Contact forces on a line: energy bounds for AABBC with masses 3 : 1 : 6

Particles on a continuous line, at zero total momentum, have H = Σpᵢ²/2mᵢ − Σgᵢⱼ δ(xᵢ − xⱼ), with ħ = 1, masses m_A = 3, m_B = 1 and m_C = 6, and couplings g_AA = 1, g_AB = 4, g_AC = 4, g_BB = 0 and g_BC = −1. Like particles are bosons. Bound the bottom E of the spectrum of AABBC, and test its stability.

Bounds given as decimals are rounded outwards (lower ones down, upper ones up), and decimal values of ε down. Percentages come from the printed numbers.

Pairs. If the kinetic energy is shared out as Σaᵢⱼpᵢⱼ², with pᵢⱼ conjugate to xᵢ − xⱼ, each attractive pair contributes at least −g²/4a. With μ the reduced mass, the naive a = 1/(8μ) drops the pairs' overall motion, and Hall and Post's a = (mᵢ + mⱼ)/(2μΣm) does not. Their optimized version also mixes spectators' momenta into each pᵢⱼ (particles are numbered alphabetically). Percentages are gaps to the best upper bound, relative to its size.
The attractive pairs AA, AB and AC get a = (1/12, 1/6, 1/16) and E ≥ −3 + 4 × (−24) + 2 × (−64) = −227 (222%), or a = (1/7, 4/21, 9/56) and E ≥ −7/4 + 4 × (−21) + 2 × (−224/9) = −4879/36 (92%). With p₁₂ = (p₁ − p₂)/2, p₁₃ = (p₁ − p₃)/2 + (47/167)p₂ + (56/167)(p₄ + p₅) and p₁₅ = (p₁ − p₅)/2 − (11/51)p₂ − (2/51)(p₃ + p₄), the shares can be a = (0.063386, 0.35789, 0.19675), rounded down, and E ≥ −89.32 (27%).

Orderings. Cut space into the orderings of the particles, and split each contact's g into shares y and y′ for the two orderings that meet there. In one ordering, give the particles numbers u that step up by y from left to right. Completing the squares |∂ᵢΨ + 2mᵢuᵢΨ|², with Σmu shifted to 0, absorbs those shares and leaves the energy ε = −2[Σmu² − (Σmu)²/Σm], so E ≥ min ε. One choice is y = g/2. Another is Barta's, 2mᵢuᵢ = −∂ᵢ ln ψ for ψ = exp(−Σκᵢⱼ|xᵢ − xⱼ|) with κ = μg, and then ε is ψ's local energy. Mirror images are counted together.
Here κ = 3/2 (AA), 3 (AB), 8 (AC), 0 (BB) and −6/7 (BC).
ordering | ε for y = g/2 | 2mu from ψ | its ε
AABBC | −717/28 | −31/2, −25/2, 48/7, 48/7, 100/7 | −130.12
AABCB | −91/4 | −31/2, −25/2, 48/7, 16, 36/7 | −124.16
AACBB | −909/28 | −31/2, −25/2, 124/7, 36/7, 36/7 | −118.69
ABABC | −964/7 | −31/2, 6/7, −13/2, 48/7, 100/7 | −87.97
ABACB | −4381/28 | −31/2, 6/7, −13/2, 16, 36/7 | −82.01
ABBAC | −1104/7 | −31/2, 6/7, 6/7, −1/2, 100/7 | −57.83
ABBCA | −1053/28 | −31/2, 6/7, 6/7, −12/7, 31/2 | −81.07
ABCAB | −454/7 | −31/2, 6/7, 0, 19/2, 36/7 | −68.68
ABCBA | −28 | −31/2, 6/7, 0, −6/7, 31/2 | −80.82
ACABB | −720/7 | −31/2, 12/7, 7/2, 36/7, 36/7 | −68.78
ACBAB | −1741/28 | −31/2, 12/7, −6/7, 19/2, 36/7 | −68.93
BAABC | −42 | −36/7, −19/2, −13/2, 48/7, 100/7 | −75.83
BAACB | −1501/28 | −36/7, −19/2, −13/2, 16, 36/7 | −69.87
BABAC | −1504/7 | −36/7, −19/2, 6/7, −1/2, 100/7 | −45.69
BACAB | −112 | −36/7, −19/2, 0, 19/2, 36/7 | −56.54
BBAAC | −1965/28 | −36/7, −36/7, −7/2, −1/2, 100/7 | −45.54
Halving is limited by BABAC, where u = (0, 2, 4, 6, 8) and E ≥ −2[520 − 76²/14] = −1504/7 (204%). Barta's choice is limited by AABBC, and gives E ≥ −130.12 (84%).

Best shares. Maximizing min ε, with y + y′ ≥ g at each contact, is a convex problem, whose solution is rounded here. The last column compares its multipliers with the orderings' probabilities in the best one-term trial state, each rounded so that they add up to 1.
ordering | y | ε | probability
AABBC | 0.5, 4.11, 0, −1.85 | −71.61 | 0.018 / 0.012
AABCB | 0.5, 4.4, −1.95, 0.85 | −71.63 | 0.048 / 0.034
AACBB | 0.5, 2.67, 0.95, 0 | −71.83 | 0.087 / 0.064
ABABC | 2.07, −0.11, 3.61, −2.01 | −71.96 | 0.023 / 0.020
ABACB | 2.2, −0.4, 2.01, 1.01 | −71.97 | 0.063 / 0.056
ABBAC | 2.35, 0, 0.39, 1.47 | −71.59 | 0.024 / 0.027
ABBCA | 2.75, 0, −0.41, 2.53 | −71.66 | 0.030 / 0.029
ABCAB | 2.69, −0.43, 1.99, 0.98 | −71.46 | 0.077 / 0.078
ABCBA | 3.02, −0.59, −0.59, 3.02 | −72.26 | 0.015 / 0.015
ACABB | 2.13, 1.33, 1.65, 0 | −71.55 | 0.109 / 0.107
ACBAB | 2.38, −0.57, 2.35, 1.25 | −71.95 | 0.073 / 0.078
BAABC | 1.93, 0.5, 4, −2.03 | −71.69 | 0.052 / 0.052
BAACB | 1.8, 0.5, 2.29, 1.03 | −71.94 | 0.147 / 0.150
BABAC | 1.65, 1.72, 0, 1.62 | −71.76 | 0.057 / 0.073
BACAB | 1.31, 1.71, 1.71, 1.31 | −71.58 | 0.094 / 0.105
BBAAC | 0, 2.28, 0.5, 1.87 | −71.91 | 0.083 / 0.100
So E ≥ −72.26, and with six decimals in y, E ≥ −71.76 (1.7%, 0.1 s).

Upper bounds. The state exp(−Σ c × gap between neighbours) is continuous if each rate c depends only on the two groups that the gap separates, and an ordering then has weight Π1/c, as does its mirror image.
Barta's ψ has c = 31/2 (A|ABBC), 36/7 (B|AABC), 100/7 (C|AABB), 28 (AA|BBC), 205/14 (AB|ABC), 193/14 (AC|ABB), 72/7 (BB|AAC) and 148/7 (BC|AAB), and the weighted mean of its unrounded ε gives E ≤ −69.19. Rates (15, 5.6, 16, 25, 15, 15, 11, 21) give −70.14, and a sum of six such terms gives −70.59 (14 s).

Result. The same method bounds the fragments, whose energies are the break-up thresholds. For the whole cluster, −71.76 ≤ E ≤ −70.59. The thresholds obey E(AABC) ≥ −54.51, E(AAC) + E(BB) ≥ −37.63, E(AABB) ≥ −34.76 and E(ABB) + E(AC) ≥ −28.20, and the rest are no lower than the last, so AABBC is stable by at least 16.